Free energy of a spin-1/2 Heisenberg cluster of seven sites

Quantum spins a, b, c, d, e, f, g of size 1/2 have H = ΣJ S·S′ = a·b + a·e + a·g + b·c + c·d + c·f + 3 (a·c + d·e + e·f + f·g). With ħ and Boltzmann's constant 1, bound F = −T ln Z at T = 2.

Bounds are rounded outwards (lower ones down, upper ones up), and the gaps between them come from the printed numbers.

There are 2⁷ = 128 states. With X = S(S + 1) = 3/4, the means mₙ of Hⁿ over them are m₁ = 0, m₂ = ΣJ²XX′/3 = (6×(3/4)² + 4×9×(3/4)²)/3 = 63/8 and, with one triangle, abc, m₃ = (2/3)ΣΠ(JX) − ΣJ³XX′/6 = (2/3)(81/64) − (513/8)/6 = −315/32. Exact integer traces give the next ones as 5235/32, −70125/128, 171003/32, −7134687/256.

Adding angular momenta, a·(b + e + g) ≥ −5/4, 3 a·c ≥ −9/4, c·(b + d + f) ≥ −5/4, 3 e·(d + f) ≥ −3 and 3 f·g ≥ −9/4, so H ≥ −10. Parallel spins give the ceiling 9/2.

Z/128 is the mean over the spectrum of φ(x) = exp(−(1/2)x), whose derivatives alternate in sign. A Gauss, Radau or Lobatto rule replaces the spectrum by a few weighted nodes with the same first K moments. It fixes none, one or both of those two ends as nodes, and the others are the roots of an orthogonal polynomial. By Hermite's remainder it overestimates Z if it has a node at −10, and otherwise underestimates it.
K = 2: Radau gives (63/863) φ(−10) + (800/863) φ(63/80) ≈ 10.83 + 0.63, so F ≥ −14.582.
   Radau gives (18/25) φ(−7/4) + (7/25) φ(9/2) ≈ 1.7272 + 0.0295, so F ≤ −10.830.
K = 3: Lobatto gives 0.0289414 φ(−10) + 0.7554 φ(−119/132) + 0.2157 φ(9/2) ≈ 4.2953 + 1.1856 + 0.0227, so F ≥ −13.115.
   Gauss, from the roots of 8x² + 10x − 63, gives (9/23) φ(−7/2) + (14/23) φ(9/4) ≈ 2.2518 + 0.1976, so F ≤ −11.495.
K = 4: Radau, from the roots of 16464x² − 2860x − 111195, gives 0.0118039 φ(−10) + 0.487905 φ(−2.5134) + 0.500291 φ(2.6871) ≈ 1.752 + 1.714 + 0.131, so F ≥ −12.265.
   Radau, from the roots of 5376x² + 21956x − 15673, gives 0.21764 φ(−4.7039) + 0.6435 φ(0.6198) + 0.1389 φ(9/2) ≈ 2.287 + 0.472 + 0.015, so F ≤ −11.744.
K = 5: Lobatto, from the roots of 139554x² + 373065x − 584345, gives 0.0053778 φ(−10) + 0.29627 φ(−3.7808) + 0.58030 φ(1.1075) + 0.11805 φ(9/2) ≈ 0.798 + 1.962 + 0.334 + 0.012, so F ≥ −11.971.
   Gauss, from the roots of x³ + 2.9778x² − 17.052x − 13.607, gives 0.1252 φ(−5.592) + 0.5463 φ(−0.7280) + 0.3285 φ(3.342) ≈ 2.051 + 0.786 + 0.062, so F ≤ −11.832.
K = 6: Radau, from the roots of x³ + 1.2492x² − 16.751x − 1.9317, gives 0.002732 φ(−10) + 0.1860 φ(−4.715) + 0.5414 φ(−0.1144) + 0.2699 φ(3.580) ≈ 0.405 + 1.965 + 0.573 + 0.045, so F ≥ −11.894.
   Radau, from the roots of x³ + 6.4661x² − 2.8050x − 23.776, gives 0.07141 φ(−6.314) + 0.39321 φ(−2.0181) + 0.4422 φ(1.866) + 0.09318 φ(9/2) ≈ 1.678 + 1.079 + 0.174 + 0.010, so F ≤ −11.861.

Twenty traces took <0.01 s. Gaps are relative to −T ln 128 − F, which is 2.16 at the last row's midpoint, and K = 11 is skipped.
K | F ≥ | F ≤ | gap
6 | −11.894 | −11.861 | 1.5%
7 | −11.8727 | −11.8667 | 0.28%
8 | −11.8692 | −11.8681 | 0.051%
9 | −11.86845 | −11.86829 | 0.0074%
10 | −11.868359 | −11.868335 | 0.0011%
12 | −11.86833994 | −11.86833968 | 1.2×10⁻⁵%
For the lower bound at K = 6, the bond-by-bond floor −27/2 gives −11.933, and the floor −7.51 from a certified diagonalization gives −11.875.

The susceptibility has χT = tr M²e^(−H/T)/Z, with M = ΣSᶻ. The same rules bound that trace, on the spectrum weighted by M², and it is divided by the opposite bound on Z. The mean of M² over all states is ΣX/3 = 7/4, that of M²H is (2/9)ΣJXX′ = 9/4, and higher powers of H give 479/32, 3879/128, 32181/128, 198657/512. With K = 12:
T | F ≥ | F ≤ | χT ≥ | χT ≤
8 | −39.332 | −39.331 | 1.479 | 1.480
4 | −20.474 | −20.473 | 1.238 | 1.239
2 | −11.869 | −11.868 | 0.864 | 0.865
1 | −8.719 | −8.717 | 0.485 | 0.486
1/2 | −7.94 | −7.88 | 0.26 | 0.37